Barta and Temple with polynomials for a quadratic potential in a box

(a) A particle in the interval |x| < 1, with ψ = 0 on the boundary, has H = −d²/dx² + V with V = 4x² (ħ²/2m = 1). E₀ is its lowest energy. Enclose E₀.
(b) As in (a), with V = 30x².

Bounds are rounded outwards (lower ones down, upper ones up), the second level without V is rounded down, and energy variances are rounded up. Gaps and percentages come from the rounded numbers as printed.

(a) The ground state has no node, so work among even states. By symmetry all formulas are written for x > 0.

If ψ > 0 inside, Barta's inequality gives E₀ ≥ inf U, where U = Hψ/ψ.

For ψ = (1 − x²)(1 − x²/5) = 1 − 6x²/5 + x⁴/5, Hψ = 12/5 + 8x²/5 − 24x⁴/5 + 4x⁶/5, and
  (5 − x²)(U − 12/5) = 112x²/5 − 4x⁴ = x²(112/5 − 4x²) ≥ 0
so E₀ ≥ 12/5 = 2.4.

For ψ = (1 − x²)(1 − 47x²/100 + 9x⁴/50) = 1 − 147x²/100 + 13x⁴/20 − 9x⁶/50, Hψ = 147/50 − 19x²/5 − 12x⁴/25 + 13x⁶/5 − 18x⁸/25, and
  (1 − x)(1 + x)(100 − 47x² + 18x⁴)(U − 147/50) = 2609x²/50 − 2391x⁴/10 + 7823x⁶/25 − 72x⁸ = x²(x² − 1/2)²(4423/25 − 72x²) + 64x²(x² − 7/20)² + 11x²/100 + 31x⁴/50 ≥ 0
so E₀ ≥ 147/50 = 2.94.

Without V the second level of this sector is 9π²/4 > 22. As
  V = 4x² ≥ 0
H's second level is E₁ ≥ 22 = ρ. If E₁ ≥ ρ, then (H − E₀)(H − ρ) ≥ 0, so a state of mean energy η < ρ and variance σ² gives Temple's bounds η − σ²/(ρ − η) ≤ E₀ ≤ η.

For ψ = 1 − 5x²/4 + x⁴/4, (H − 3)ψ = −1/2 + 19x²/4 − 23x⁴/4 + x⁶. Averaging over the normalized measure, ⟨xⁿ⟩ = 1/(n + 1). Then
  ‖ψ‖² = ⟨1 − 5x²/2 + 33x⁴/16 − 5x⁶/8 + x⁸/16⟩ = 1 − 5/6 + 33/80 − 5/56 + 1/144 = 313/630
  (ψ, (H − 3)ψ) = ⟨−1/2 + 43x²/8 − 189x⁴/16 + 75x⁶/8 − 43x⁸/16 + x¹⁰/4⟩ = −1/2 + 43/24 − 189/80 + 75/56 − 43/144 + 1/44 = −103/13860
  ‖(H − 3)ψ‖² = ⟨1/4 − 19x²/4 + 453x⁴/16 − 445x⁶/8 + 681x⁸/16 − 23x¹⁰/2 + x¹²⟩ = 1/4 − 19/12 + 453/80 − 445/56 + 227/48 − 23/22 + 1/13 = 8611/60060
so η = 3 + (−103/13860)/(313/630) = 20555/6886 and σ² = (8611/60060)/(313/630) − (103/6886)² < 0.289. Thus E₀ ≥ 20555/6886 − 0.289/(22 − 20555/6886) > 2.9698.

So 2.9698 ≤ E₀ ≤ 2.9851, a gap of 0.62% of the kinetic energy (2.48). Numerically (uncertified) E₀ ≈ 2.97197. On the same scale the lower bounds 2.4000, 2.9400 and 2.9698 miss it by 23%, 1.3% and 0.088%, and the upper by 0.53%.

(b) For ψ = (1 − x²)(1 − 25x²/16 + 21x⁴/16) = 1 − 41x²/16 + 23x⁴/8 − 21x⁶/16, Hψ = 41/8 − 9x²/2 − 75x⁴/2 + 345x⁶/4 − 315x⁸/8, and
  (1 − x)(1 + x)(16 − 25x² + 21x⁴)(U − 61/12) = 2/3 + 1637x²/12 − 5003x⁴/6 + 5947x⁶/4 − 630x⁸ = x²(x² − 3/8)²(4057/4 − 630x²) + (1483/96)(x² − 1/5)² + (39/800 − 127x²/3840) ≥ 0
so E₀ ≥ 61/12 > 5.08.

As
  V = 30x² ≥ 0
H's second level is E₁ ≥ 22 = ρ.

For ψ = 1 − 2x² + x⁴, (H − 6)ψ = −2 + 30x² − 66x⁴ + 30x⁶. Averaging over the normalized measure, ⟨xⁿ⟩ = 1/(n + 1). Then
  ‖ψ‖² = ⟨1 − 4x² + 6x⁴ − 4x⁶ + x⁸⟩ = 1 − 4/3 + 6/5 − 4/7 + 1/9 = 128/315
  (ψ, (H − 6)ψ) = ⟨−2 + 34x² − 128x⁴ + 192x⁶ − 126x⁸ + 30x¹⁰⟩ = −2 + 34/3 − 128/5 + 192/7 − 14 + 30/11 = −128/1155
  ‖(H − 6)ψ‖² = ⟨4 − 120x² + 1164x⁴ − 4080x⁶ + 6156x⁸ − 3960x¹⁰ + 900x¹²⟩ = 4 − 40 + 1164/5 − 4080/7 + 684 − 360 + 900/13 = 3264/455
so η = 6 + (−128/1155)/(128/315) = 63/11 and σ² = (3264/455)/(128/315) − (3/11)² < 17.6. Thus E₀ ≥ 63/11 − 17.6/(22 − 63/11) = 45737/9845 > 4.64.

So 5.08 ≤ E₀ ≤ 5.73, a gap of 21% of the kinetic energy (3.06). Numerically (uncertified) E₀ ≈ 5.586. On the same scale the lower bounds 5.08 and 4.64 miss it by 17% and 31%, and the upper by 4.7%.